# A lower bound from local energies: 4 electrons in 5 orbitals of lithium acetylide

Lithium acetylide (C₂HLi, SMILES [Li]C#C, with its heavy atoms numbered from the left). Bond lengths in Å: C2–C3 1.21; C3–H 1.06. We keep 4 electrons in 5 atom-centred combinations of RHF/cc-pVDZ orbitals, and freeze the other 12. They are 1 = sp(C3→H), 2 = s(H), 3 = p(C2), 4 = p(C3), 5 = p(Li). Only the Coulomb integrals (pp|qq) and the larger exchange integrals (pq|pq) are kept, and the mean field of the others is included in h.

H = Σ h_pq E_pq + ½ Σ (pq|rs) (E_pq E_rs − δ_qr E_ps), where E_pq = a†_p↑ a_q↑ + a†_p↓ a_q↓. It is defined by these rounded integrals, in units of 10 millihartree, with h_pq = h_qp and (pq|rs) = (qp|rs) = (rs|pq). Any others are zero.
h11 = −192, h22 = −142, h33 = −113, h44 = −164, h55 = −50, h12 = −44, h34 = −18, h35 = −6
(11|11) = 85, (11|22) = 52, (11|33) = 31, (11|44) = 62, (11|55) = 13, (22|22) = 82, (22|33) = 21, (22|44) = 38, (22|55) = 11, (33|33) = 64, (33|44) = 36, (33|55) = 19, (44|44) = 61, (44|55) = 14, (55|55) = 21
(14|14) = 8

Proved bounds are rounded outwards, and the gaps between them come from the printed numbers. Means, estimates and other approximate numbers below are rounded one at a time, so a list of them can miss its exact total in the last digit, and one that shows as zero may just be small. The bounds and gains that are used to compare choices come from unrounded coefficients, so a proof with rounded ones can differ from them. Choices that are combined are tuned again together, so their gains do not simply add.

The aim is to bound the lowest energy E with two up and two down electrons from below, using only a guess at the sizes of the ground state's amplitudes.

## A trial state

For an upper bound use a Gutzwiller state ψ. Start from the determinant with these molecular orbitals, given as unnormalized combinations of orbitals 1 to 5:
two electrons in each of (20, 17, 0, 0, 0) and (0, 0, 14, 20, 3)
Expand it in occupations of the original orbitals, and multiply each term by g_p for every doubly occupied p, with g = (0.85, 0.85, 0.9, 0.55, 0.65).
Let z1 be the number of electrons in orbital 1 minus one, m1 its up electrons minus its down electrons, and so on. Summing exactly over the determinants of ψ gives, after rounding,
⟨z⟩ ≈ (0.14, −0.14, −0.10, 0.06, −0.96)
⟨z²⟩ ≈ (0.43, 0.43, 0.35, 0.34, 0.96)
The off-diagonal elements of h contribute −121.529 to its energy and the rest of H −355.192, both rounded up, so E ≤ −476.72.

## One square for each pair of determinants

Choose any positive number u_I for each determinant I. If H connects I and J by the element t, take the vector v = u_J |I⟩ ± u_I |J⟩, with the sign of t. The nonnegative operator |t| v v†/(u_I u_J) has that same element, and has |t| u_J/u_I and |t| u_I/u_J on its diagonal. Subtracting one of these for every such pair leaves a diagonal operator, with the values
e_I = H_II − Σ_J |H_IJ| u_J/u_I, summed over J ≠ I.
So E is at least the lowest of these local energies, which is Barta's inequality. The off-diagonal elements of H are the h_pq, for an electron that moves between p and q, and the exchange integrals (pq|pq), for two opposite spins that change places or a pair that moves. Measure the local energies from −379, the lowest H_II, and write a determinant by what each orbital holds.

Taking every u = 1 gives Gershgorin's bound.

The lowest local energies are those of these determinants, and of any with the same sum:
|↑↓↓↑0⟩: 0 − 2·44 − 2·18 − 6 = −130
|↑↓↑↓0⟩: 8 − 2·44 − 2·18 − 8 − 6 = −130
|20↑↓0⟩: 17 − 2·44 − 2·18 − 6 = −113
So E ≥ −379 − 130 = −509. The mean local energy, weighted by u², is about −31.36.
That mean is the energy of u itself when the signs are ignored, so no choice of u can give a bound above it.

## Improving the guess

Raising u for a determinant raises its own local energy and lowers its neighbours'. So u should grow where the local energy is lowest. Take u to be a product of factors g^f, like a Jastrow factor, where each f is a simple function of the occupations. These are the families to try:
- each orbital's charge: z1, z2, z3, z4, z5
- Gutzwiller factors: z1², z2², z3², z4², z5²
- spins across the strong hops: m1 m2, m3 m4
- charges across the strong hops: z1 z2, z3 z4
- both ends of a strong hop charged: z1² z2², z3² z4²
- other pairs of charges: z1 z3, z1 z4, z2 z3, z2 z4, z3 z5
- other coupled spins: m1 m4, m3 m5
A family is promising if it accounts for much of the variation in the local energy. So each round shows the share of its variance, weighted by u², that a least-squares fit gains from the family. But the bound depends only on the lowest local energies, so a family helps only if it tells those determinants from their neighbours. The last column is the lowest local energy with that family added, when all the g are tuned to make it highest (computed, not proved). We take the best by that column, for up to four rounds. After each choice we tune the g with a preference for values near 1, round them, and then adjust them in steps of 0.01 to raise the bound. That preference, as well as the rounding, can leave the bound below the value in the table.

## Round 1

| family | share of the variance | lowest local energy |
| --- | --- | --- |
| each orbital's charge | 36% | −125.1 |
| Gutzwiller factors | 15% | −112.7 |
| spins across the strong hops | 26% | −116.4 |
| charges across the strong hops | 34% | −118.9 |
| both ends of a strong hop charged | 4% | −117.5 |
| other pairs of charges | 26% | −130.0 |
| other coupled spins | 2% | −130.0 |

Take Gutzwiller factors. Tuning, rounding and adjusting the g gives
u = 0.97^(z1²) · 0.97^(z2²) · 0.77^(z3²) · 1.01^(z4²) · 2.27^(z5²)

The lowest local energies are those of these determinants, and of any with the same sum, where the ratios are shown rounded:
|↑↓↓↑0⟩: 0 − 88·0.9409 − 36·0.7777 − 6·0.3392 ≈ −112.83
|↑↓↑↓0⟩: 8 − 88·0.9409 − 36·0.7777 − 8·1.0000 − 6·0.3392 ≈ −112.83
|200↑↓⟩: 22 − 88·1.0628 − 18·1.3117 − 6·2.9481 ≈ −112.83
So E ≥ −379 − 112.84 = −491.84. The mean local energy, weighted by u², is about −30.40.

## Round 2

| family | share of the variance | lowest local energy |
| --- | --- | --- |
| each orbital's charge | 40% | −106.8 |
| spins across the strong hops | 17% | −112.7 |
| charges across the strong hops | 49% | −109.0 |
| both ends of a strong hop charged | 6% | −112.7 |
| other pairs of charges | 15% | −107.1 |
| other coupled spins | 4% | −112.7 |

Take each orbital's charge. Tuning, rounding and adjusting the g gives
u = 0.94^(z1²) · 0.93^(z2²) · 0.85^(z3²) · 0.91^(z4²) · 1.12^(z5²) · 1.27^(z1) · 1.13^(z2) · 1.2^(z3) · 1.2^(z4) · 0.47^(z5)

The lowest local energies are those of these determinants, and of any with the same sum, where the ratios are shown rounded:
|↑↓↓↑0⟩: 0 − 44·0.9825 − 44·0.7778 − 36·0.7735 − 6·0.2972 ≈ −107.08
|↑↓↑↓0⟩: 8 − 44·0.9825 − 44·0.7778 − 36·0.7735 − 8·1.0000 − 6·0.2972 ≈ −107.08
|200↑↓⟩: 22 − 88·1.0178 − 6·3.3642 − 18·1.0706 ≈ −107.02
So E ≥ −379 − 107.09 = −486.09. The mean local energy, weighted by u², is about −52.76.

## Round 3

| family | share of the variance | lowest local energy |
| --- | --- | --- |
| spins across the strong hops | 41% | −106.8 |
| charges across the strong hops | 56% | −103.9 |
| both ends of a strong hop charged | 17% | −106.8 |
| other pairs of charges | 60% | −100.3 |
| other coupled spins | 9% | −106.8 |

Take other pairs of charges. Tuning, rounding and adjusting the g gives
u = 0.91^(z1²) · 0.91^(z2²) · 0.96^(z3²) · 0.73^(z4²) · 1.52^(z5²) · 1.24^(z1) · 1.05^(z2) · 1.27^(z3) · 1.24^(z4) · 0.49^(z5) · 1.48^(z1 z3) · 1.6^(z1 z4) · 1.59^(z2 z3) · 1.84^(z2 z4) · 1.14^(z3 z5)

The lowest local energies are those of these determinants, and of any with the same sum, where the ratios are shown rounded:
|↑↓↓↑0⟩: 0 − 44·0.978 − 44·0.701 − 18·0.780 − 18·0.630 − 6·0.244 ≈ −100.72
|↑↓↑↓0⟩: 8 − 44·0.978 − 44·0.701 − 18·0.780 − 18·0.630 − 8·1.000 − 6·0.244 ≈ −100.72
|20020⟩: 45 − 88·1.0946 − 36·1.3723 ≈ −100.73
So E ≥ −379 − 100.73 = −479.73. The mean local energy, weighted by u², is about −65.19.

## Round 4

| family | share of the variance | lowest local energy |
| --- | --- | --- |
| spins across the strong hops | 40% | −100.3 |
| charges across the strong hops | 0% | −100.3 |
| both ends of a strong hop charged | 1% | −100.3 |
| other coupled spins | 10% | −100.3 |

None of these beats the previous table's best by more than 2 millihartree, so stop.

## Where the slack is

The bound is about 3.01 below the upper bound. In ψ the squares account for 1.80 of that, and local energies above the lowest for 1.21. A perfect u would give about −477.05 (computed, not proved), which is the lowest energy if every off-diagonal element of H is made negative. That is E itself, to these digits, so the fermions' signs cost nothing here.

## Result

So −479.73 ≤ E ≤ −476.72 is proved for this Hamiltonian. The window is 3.01 wide (about 30 millihartree). Diagonalizing in floating point gives E ≈ −477.05, which isn't part of the proof.

# The same method for 4 electrons in 5 orbitals of lithium acetylide with its C3–H bond stretched to 1.70 Å

Lithium acetylide (C₂HLi, SMILES [Li]C#C, with its heavy atoms numbered from the left), with its C3–H bond stretched from 1.06 to 1.70 Å. Bond lengths in Å: C2–C3 1.21. We keep 4 electrons in 5 atom-centred combinations of RHF/cc-pVDZ orbitals, and freeze the other 12. They are 1 = sp(C3→H), 2 = s(H), 3 = p(C2), 4 = p(C3), 5 = p(Li). Only the Coulomb integrals (pp|qq) and the larger exchange integrals (pq|pq) are kept, and the mean field of the others is included in h.

H = Σ h_pq E_pq + ½ Σ (pq|rs) (E_pq E_rs − δ_qr E_ps), where E_pq = a†_p↑ a_q↑ + a†_p↓ a_q↓. It is defined by these rounded integrals, in units of 10 millihartree, with h_pq = h_qp and (pq|rs) = (qp|rs) = (rs|pq). Any others are zero.
h11 = −176, h22 = −128, h33 = −110, h44 = −150, h55 = −49, h12 = −17, h34 = −18, h35 = −6
(11|11) = 73, (11|22) = 38, (11|33) = 30, (11|44) = 58, (11|55) = 13, (22|22) = 69, (22|33) = 18, (22|44) = 29, (22|55) = 10, (33|33) = 64, (33|44) = 36, (33|55) = 19, (44|44) = 62, (44|55) = 14, (55|55) = 21
(14|14) = 7

The aim is to bound the lowest energy E with two up and two down electrons from below, using only a guess at the sizes of the ground state's amplitudes.

## A trial state

For an upper bound use a Gutzwiller state ψ. Start from the determinant with these molecular orbitals, given as unnormalized combinations of orbitals 1 to 5:
two electrons in each of (20, 17, 0, 0, 0) and (0, 0, 15, 20, 3)
Expand it in occupations of the original orbitals, and multiply each term by g_p for every doubly occupied p, with g = (0.65, 0.65, 0.9, 0.55, 0.7).
Summing exactly over the determinants of ψ gives, after rounding,
⟨z⟩ ≈ (0.10, −0.10, −0.05, 0.01, −0.96)
⟨z²⟩ ≈ (0.31, 0.31, 0.34, 0.33, 0.96)
The off-diagonal elements of h contribute −66.539 to its energy and the rest of H −340.017, both rounded up, so E ≤ −406.55.

## One square for each pair of determinants

The off-diagonal elements of H are the h_pq, for an electron that moves between p and q, and the exchange integrals (pq|pq), for two opposite spins that change places or a pair that moves. Measure the local energies from −363, the lowest H_II, and write a determinant by what each orbital holds.

Taking every u = 1 gives Gershgorin's bound.

The lowest local energies are those of these determinants, and of any with the same sum:
|2↑↓00⟩: 0 − 18 − 17 − 7 − 6 = −48
|↑↓↓↑0⟩: 1 − 2·18 − 2·17 − 6 = −75
|↑↓↑↓0⟩: 8 − 2·18 − 2·17 − 7 − 6 = −75
So E ≥ −363 − 75 = −438. The mean local energy, weighted by u², is about 3.52.

## Improving the guess

Take u to be a product of factors g^f, like a Jastrow factor, where each f is a simple function of the occupations. These are the families to try:
- each orbital's charge: z1, z2, z3, z4, z5
- Gutzwiller factors: z1², z2², z3², z4², z5²
- spins across the strong hops: m1 m2, m3 m4, m3 m5
- charges across the strong hops: z1 z2, z3 z4, z3 z5
- both ends of a strong hop charged: z1² z2², z3² z4², z3² z5²
- other pairs of charges: z1 z3, z1 z4, z2 z3, z2 z4, z4 z5
- other coupled spins: m1 m4
The last column is the lowest local energy with that family added, when all the g are tuned to make it highest (computed, not proved).

## Round 1

| family | share of the variance | lowest local energy |
| --- | --- | --- |
| each orbital's charge | 50% | −70.1 |
| Gutzwiller factors | 24% | −55.4 |
| spins across the strong hops | 17% | −58.0 |
| charges across the strong hops | 22% | −61.3 |
| both ends of a strong hop charged | 11% | −61.0 |
| other pairs of charges | 29% | −75.0 |
| other coupled spins | 0% | −75.0 |

Take Gutzwiller factors. Tuning, rounding and adjusting the g gives
u = 0.9^(z1²) · 0.9^(z2²) · 0.76^(z3²) · 0.99^(z4²) · 2.46^(z5²)

The lowest local energies are those of these determinants, and of any with the same sum, where the ratios are shown rounded:
|↑↓↓↑0⟩: 1 − 34·0.81000 − 36·0.75240 − 6·0.30894 ≈ −55.48
|↑↓↑↓0⟩: 8 − 34·0.81000 − 36·0.75240 − 7·1.00000 − 6·0.30894 ≈ −55.48
|↑↓0↑↓⟩: 15 − 34·0.8100 − 18·1.3026 − 6·3.2368 ≈ −55.41
So E ≥ −363 − 55.49 = −418.49. The mean local energy, weighted by u², is about 1.86.

## Round 2

| family | share of the variance | lowest local energy |
| --- | --- | --- |
| each orbital's charge | 54% | −52.6 |
| spins across the strong hops | 8% | −55.4 |
| charges across the strong hops | 38% | −51.6 |
| both ends of a strong hop charged | 4% | −55.4 |
| other pairs of charges | 23% | −49.2 |
| other coupled spins | 1% | −55.4 |

Take other pairs of charges. Tuning, rounding and adjusting the g gives
u = 0.83^(z1²) · 0.83^(z2²) · 0.79^(z3²) · 0.89^(z4²) · 2.69^(z5²) · 1.34^(z1 z3) · 1.49^(z1 z4) · 1.59^(z2 z3) · 1.99^(z2 z4)

The lowest local energies are those of these determinants, and of any with the same sum, where the ratios are shown rounded:
|↑↓↓↑0⟩: 1 − 36·0.703 − 34·0.689 − 6·0.294 ≈ −49.50
|↑↓↑↓0⟩: 8 − 36·0.703 − 34·0.689 − 7·1.000 − 6·0.294 ≈ −49.50
|↑↓0↑↓⟩: 15 − 6·3.405 − 18·1.127 − 17·0.817 − 17·0.581 ≈ −49.48
So E ≥ −363 − 49.5 = −412.5. The mean local energy, weighted by u², is about 11.40.

## Round 3

| family | share of the variance | lowest local energy |
| --- | --- | --- |
| each orbital's charge | 34% | −46.4 |
| spins across the strong hops | 7% | −49.2 |
| charges across the strong hops | 34% | −48.4 |
| both ends of a strong hop charged | 7% | −49.2 |
| other coupled spins | 1% | −49.2 |

Take each orbital's charge. Tuning, rounding and adjusting the g gives
u = 0.8^(z1²) · 0.8^(z2²) · 0.86^(z3²) · 0.78^(z4²) · 1.46^(z5²) · 1.34^(z1 z3) · 1.41^(z1 z4) · 1.59^(z2 z3) · 1.91^(z2 z4) · 1.1^(z4 z5) · 1.28^(z1) · 1.1^(z2) · 1.14^(z3) · 1.32^(z4) · 0.47^(z5)

The lowest local energies are those of these determinants, and of any with the same sum, where the ratios are shown rounded:
|↑↓0↑↓⟩: 15 − 6·4.1178 − 17·0.8837 − 18·0.7833 − 17·0.4635 ≈ −46.71
|↑↓0↓↑⟩: 22 − 6·4.1178 − 17·0.8837 − 18·0.7833 − 17·0.4635 − 7·1.0000 ≈ −46.71
|↑↓020⟩: 26 − 36·1.4162 − 17·0.6523 − 17·0.6279 ≈ −46.75
So E ≥ −363 − 46.75 = −409.75. The mean local energy, weighted by u², is about −26.67.

## Round 4

| family | share of the variance | lowest local energy |
| --- | --- | --- |
| spins across the strong hops | 31% | −46.4 |
| charges across the strong hops | 0% | −46.4 |
| both ends of a strong hop charged | 1% | −46.4 |
| other coupled spins | 6% | −46.4 |

None of these beats the previous table's best by more than 2 millihartree, so stop.

## Where the slack is

The bound is about 3.20 below the upper bound. In ψ the squares account for 2.02 of that, and local energies above the lowest for 1.17. Rounding accounts for the remaining 0.01. A perfect u would give about −407.16 (computed, not proved), which is the lowest energy if every off-diagonal element of H is made negative. That is E itself, to these digits, so the fermions' signs cost nothing here.

## Result

So −409.75 ≤ E ≤ −406.55 is proved for this Hamiltonian. The window is 3.20 wide (about 32 millihartree). Diagonalizing in floating point gives E ≈ −407.16, which isn't part of the proof.

# The same method for 4 electrons in 5 orbitals of lithium acetylide with its C3–H bond stretched to 2.40 Å

Lithium acetylide (C₂HLi, SMILES [Li]C#C, with its heavy atoms numbered from the left), with its C3–H bond stretched from 1.06 to 2.40 Å. Bond lengths in Å: C2–C3 1.21. We keep 4 electrons in 5 atom-centred combinations of RHF/cc-pVDZ orbitals, and freeze the other 12. They are 1 = sp(C3→H), 2 = s(H), 3 = p(C2), 4 = p(C3), 5 = p(Li). Only the Coulomb integrals (pp|qq) and the larger exchange integrals (pq|pq) are kept, and the mean field of the others is included in h.

H = Σ h_pq E_pq + ½ Σ (pq|rs) (E_pq E_rs − δ_qr E_ps), where E_pq = a†_p↑ a_q↑ + a†_p↓ a_q↓. It is defined by these rounded integrals, in units of 10 millihartree, with h_pq = h_qp and (pq|rs) = (qp|rs) = (rs|pq). Any others are zero.
h11 = −161, h22 = −111, h33 = −108, h44 = −142, h55 = −49, h12 = −8, h34 = −18, h35 = −6
(11|11) = 65, (11|22) = 28, (11|33) = 30, (11|44) = 55, (11|55) = 13, (22|22) = 61, (22|33) = 15, (22|44) = 22, (22|55) = 9, (33|33) = 64, (33|44) = 36, (33|55) = 19, (44|44) = 62, (44|55) = 14, (55|55) = 21
(14|14) = 6

The aim is to bound the lowest energy E with two up and two down electrons from below, using only a guess at the sizes of the ground state's amplitudes.

## A trial state

For an upper bound use a Gutzwiller state ψ. Start from the determinant with these molecular orbitals, given as unnormalized combinations of orbitals 1 to 5:
two electrons in each of (20, 19, 0, 0, 0) and (0, 0, 14, 20, 3)
Expand it in occupations of the original orbitals, and multiply each term by g_p for every doubly occupied p, with g = (0.4, 0.4, 0.9, 0.55, 0.7).
Summing exactly over the determinants of ψ gives, after rounding,
⟨z⟩ ≈ (0.01, −0.01, −0.10, 0.06, −0.96)
⟨z²⟩ ≈ (0.14, 0.14, 0.35, 0.34, 0.96)
The off-diagonal elements of h contribute −46.495 to its energy and the rest of H −325.157, both rounded up, so E ≤ −371.65.

## One square for each pair of determinants

The off-diagonal elements of H are the h_pq, for an electron that moves between p and q, and the exchange integrals (pq|pq), for two opposite spins that change places or a pair that moves. Measure the local energies from −345, the lowest H_II, and write a determinant by what each orbital holds.

Taking every u = 1 gives Gershgorin's bound.

The lowest local energies are those of these determinants, and of any with the same sum:
|2↑↓00⟩: 0 − 18 − 2·6 − 8 = −38
|↑↓↓↑0⟩: 3 − 2·18 − 2·8 − 6 = −55
|↑↓↑↓0⟩: 9 − 2·18 − 2·8 − 2·6 = −55
So E ≥ −345 − 55 = −400. The mean local energy, weighted by u², is about 15.44.

## Improving the guess

Take u to be a product of factors g^f, like a Jastrow factor, where each f is a simple function of the occupations. These are the families to try:
- each orbital's charge: z1, z2, z3, z4, z5
- Gutzwiller factors: z1², z2², z3², z4², z5²
- spins across the strong hops: m1 m2, m3 m4, m3 m5
- charges across the strong hops: z1 z2, z3 z4, z3 z5
- both ends of a strong hop charged: z1² z2², z3² z4², z3² z5²
- other pairs of charges: z1 z3, z1 z4, z2 z3, z2 z4, z4 z5
- other coupled spins: m1 m4
The last column is the lowest local energy with that family added, when all the g are tuned to make it highest (computed, not proved).

## Round 1

| family | share of the variance | lowest local energy |
| --- | --- | --- |
| each orbital's charge | 50% | −50.1 |
| Gutzwiller factors | 29% | −34.0 |
| spins across the strong hops | 13% | −38.0 |
| charges across the strong hops | 15% | −42.0 |
| both ends of a strong hop charged | 15% | −39.9 |
| other pairs of charges | 33% | −55.0 |
| other coupled spins | 0% | −55.0 |

Take Gutzwiller factors. Tuning, rounding and adjusting the g gives
u = 1.32^(z1²) · 0.47^(z2²) · 0.78^(z3²) · 0.9^(z4²) · 2.35^(z5²)

The lowest local energies are those of these determinants, and of any with the same sum, where the ratios are shown rounded:
|↑↓↑↓0⟩: 9 − 36·0.7020 − 16·0.6204 − 6·1.0000 − 6·0.3319 ≈ −34.19
|↑↓020⟩: 27 − 36·1.4245 − 16·0.6204 ≈ −34.21
|0↑02↓⟩: 44 − 36·1.4245 − 6·3.0128 − 6·1.0000 − 8·0.3561 ≈ −34.21
So E ≥ −345 − 34.21 = −379.21. The mean local energy, weighted by u², is about 11.99.

## Round 2

| family | share of the variance | lowest local energy |
| --- | --- | --- |
| each orbital's charge | 62% | −33.6 |
| spins across the strong hops | 4% | −33.9 |
| charges across the strong hops | 25% | −32.2 |
| both ends of a strong hop charged | 2% | −33.9 |
| other pairs of charges | 44% | −30.1 |
| other coupled spins | 0% | −34.0 |

Take other pairs of charges. Tuning, rounding and adjusting the g gives
u = 0.67^(z1²) · 0.65^(z2²) · 0.79^(z3²) · 0.86^(z4²) · 2.63^(z5²) · 1.28^(z1 z3) · 1.15^(z1 z4) · 1.59^(z2 z3) · 1.71^(z2 z4) · 0.95^(z4 z5)

The lowest local energies are those of these determinants, and of any with the same sum, where the ratios are shown rounded:
|↑↓↑↓0⟩: 9 − 18·0.715 − 18·0.645 − 16·0.436 − 6·1.000 − 6·0.300 ≈ −30.26
|↑↓020⟩: 27 − 36·1.3983 − 8·0.5213 − 8·0.3638 ≈ −30.42
|20↑0↓⟩: 36 − 16·1.5442 − 6·2.7167 − 18·0.7674 − 6·1.5890 − 6·0.3420 ≈ −30.41
So E ≥ −345 − 30.42 = −375.42. The mean local energy, weighted by u², is about 11.07.

## Round 3

| family | share of the variance | lowest local energy |
| --- | --- | --- |
| each orbital's charge | 33% | −29.1 |
| spins across the strong hops | 6% | −30.1 |
| charges across the strong hops | 33% | −29.3 |
| both ends of a strong hop charged | 7% | −30.1 |
| other coupled spins | 1% | −30.1 |

Take each orbital's charge. Tuning, rounding and adjusting the g gives
u = 0.64^(z1²) · 0.64^(z2²) · 0.83^(z3²) · 0.82^(z4²) · 1.56^(z5²) · 1.09^(z1 z3) · 1.07^(z1 z4) · 1.41^(z2 z3) · 1.66^(z2 z4) · 1.2^(z4 z5) · 1.36^(z1) · 1.29^(z2) · 1.29^(z4) · 0.44^(z5)

The lowest local energies are those of these determinants, and of any with the same sum, where the ratios are shown rounded:
|↑↓↓↑0⟩: 3 − 18·0.7316 − 18·0.6331 − 8·0.4318 − 8·0.3885 − 6·0.2341 ≈ −29.53
|↑↓↑↓0⟩: 9 − 18·0.7316 − 18·0.6331 − 6·1.0000 − 8·0.4318 − 8·0.3885 − 6·0.2341 ≈ −29.53
|20↑0↓⟩: 36 − 16·1.4927 − 18·1.0887 − 6·2.7298 − 6·0.6141 − 6·0.3265 ≈ −29.50
So E ≥ −345 − 29.54 = −374.54. The mean local energy, weighted by u², is about −15.82.

## Round 4

| family | share of the variance | lowest local energy |
| --- | --- | --- |
| spins across the strong hops | 31% | −29.1 |
| charges across the strong hops | 0% | −29.1 |
| both ends of a strong hop charged | 1% | −29.1 |
| other coupled spins | 7% | −29.1 |

None of these beats the previous table's best by more than 2 millihartree, so stop.

## Where the slack is

The bound is about 2.89 below the upper bound. In ψ the squares account for 2.03 of that, and local energies above the lowest for 0.86. A perfect u would give about −372.26 (computed, not proved), which is the lowest energy if every off-diagonal element of H is made negative. That is E itself, to these digits, so the fermions' signs cost nothing here.

## Result

So −374.54 ≤ E ≤ −371.65 is proved for this Hamiltonian. The window is 2.89 wide (about 29 millihartree). Diagonalizing in floating point gives E ≈ −372.26, which isn't part of the proof.